Extended Bose–Hubbard model on the stacked honeycomb lattice at filling 1/3

Each site of the infinite stacked honeycomb lattice (honeycomb layers directly above one another) holds any number of bosons, n = b†b. A site has 3 in-plane bonds and 2 interlayer bonds.
H = −Σ_in-plane K_ij − ½ Σ_interlayer K_ij + 2 Σ_in-plane n_i n_j + Σ_interlayer n_i n_j + Σ u_i, with K_ij = b_i†b_j + h.c. and u = 10n(n − 1).
Bound e, the lowest energy per site at mean density ⟨n⟩ = 1/3.

Bounds and percentage ranges are rounded outwards (lower ends down, upper ends up). Gaps and other percentages come from the printed numbers.

Anderson's bound writes H as a sum of overlapping cluster Hamiltonians h, each at least its lowest level. A chemical potential handles the density: replacing u by v = u + 4n shifts e by 4/3. Each h conserves N = Σ n, so small N can be diagonalized (levels at or near the minimum are rounded down, to certified floors). For the tail of large N, h is bounded by a sum of one-site floors, since ±K_ij ≤ n_i + n_j, and n_i n_j ≥ 0.
An in-plane bond has h = −K₁₂ + 2n₁n₂ + ¼(v₁ + v₂). On |1, 1⟩, |2, 0⟩ (symmetrized) it is [4, −2; −2, 7]. For N = 0…2 the lowest levels are 0, −0.0001, 3. For whole n the floor is 2.5n² − 2.5n ≥ 0 on each end, so h ≥ 0 for all N.
An interlayer bond has 1/2 times the h of an in-plane bond.
So e ≥ −4/3 + 3/2 × (−0.0001) − 0.0001 ≥ −1.334.

For the star of bonds around a site, let h be 0.56u + 0.32n at the centre, plus the mean of 0.32u + 0.07n − 1.5K + 3n n_centre over its 3 in-plane neighbours, plus the mean of 0.12u − 0.02n − 0.5K + n n_centre over its 2 interlayer neighbours. For N = 0…5 the lowest levels are 0, −0.778, −0.7812, −0.683, −0.512, −0.26, and none is below 0.864 from there to N = 8. For whole n the floor is 5.6n² − 7.28n ≥ n − 2.68 on the centre, (16/15)n² − (463/300)n ≥ n − 443/300 on each of 3 tips and 0.6n² − 0.86n ≥ n − 1.32 on each of 2 tips, so h ≥ N − 9.75, which is at least −0.75 from N = 9 on. The stars add up to H with u replaced by u + 0.37n, so e ≥ −37/300 − 0.7812 ≥ −0.905.

Trial states bound e from above. The best Gutzwiller product of one-site states that was found has probabilities P(0), P(1), … ≈ 0.671, 0.324, 0.005, <0.001, … with |⟨b⟩| = 0.52. From its unrounded amplitudes, on-site energy 0.0906, neighbours' interaction 0.4444 and hopping −1.0855 give e ≤ −0.550. Products of clusters of 2 sites, holding 1/3 of the in-plane bonds, give −0.596. Those of 4 sites, holding 1/2 of the in-plane bonds, give −0.621.

In the table, a cluster's bonds first have equal weights within a class, each with its share of its ends. Then each u, n, K_ij and n_i n_j gets its own weight. The chemical potential is optimized for every entry. Sectors up to the listed N are certified one by one, on symmetric states, which hold the lowest level by Perron–Frobenius. A double star is a bond and every bond that touches it. 'With all neighbours' adds every adjacent site, and all bonds among them. An asterisk means that the tail's floor is reached, so a higher N could do better. Gaps from the reweighted bounds to −0.621 are relative to T = 1.07, the size of the hopping energy in the cluster product.
clusters | sites | N ≤ | states in the largest sector | e ≥ (equal) | e ≥ (reweighted) | gap | seconds
bonds | 2, 2 | 24 | 13 | −1.334 | −1.334 | 67% | 0.2
4-rings | 4 | 5 | 14 | −1.124 | −1.124 | 47% | 0.03
stars | 6 | 8 | 233 | −0.929 | −0.905 | 27% | 0.3
two 4-rings on one bond | 6, 6 | 7 | 208 | −1.105 | −1.022 | 37% | 0.3
double stars | 10, 10 | 16 | 136581 | −0.897 | −0.825* | 19% | 130
bonds with all neighbours | 10, 10 | 13 | 50996 | −0.929 | −0.825* | 19% | 32

For the bonds with all neighbours, leaving the weights of n, of u or of the bonds unoptimized gives −0.843, −0.842 or −0.900. With all weights free, also making equivalent sites agree on every P(n) up to n = 4 adds nothing visible. Thus −0.825 ≤ e ≤ −0.621, and the Gutzwiller bound is too high by 6.6% to 26% of T.

With the hopping scaled by s, using reweighted stars:
s | e ≥ | Gutzwiller e ≤ | its largest |⟨b⟩|
1/4 | −0.173 | −0.021 | 0.48
1/2 | −0.363 | −0.096 | 0.51
3/4 | −0.608 | −0.283 | 0.51
5/4 | −1.208 | −0.826 | 0.53
3/2 | −1.516 | −1.109 | 0.54
2 | −2.141 | −1.695 | 0.55
As e is concave in s, the true hopping energy at s = 1 is at least (−2.141 + 0.621)/1 = −1.52 and at most (−0.621 + 0.173)/0.75 < −0.597.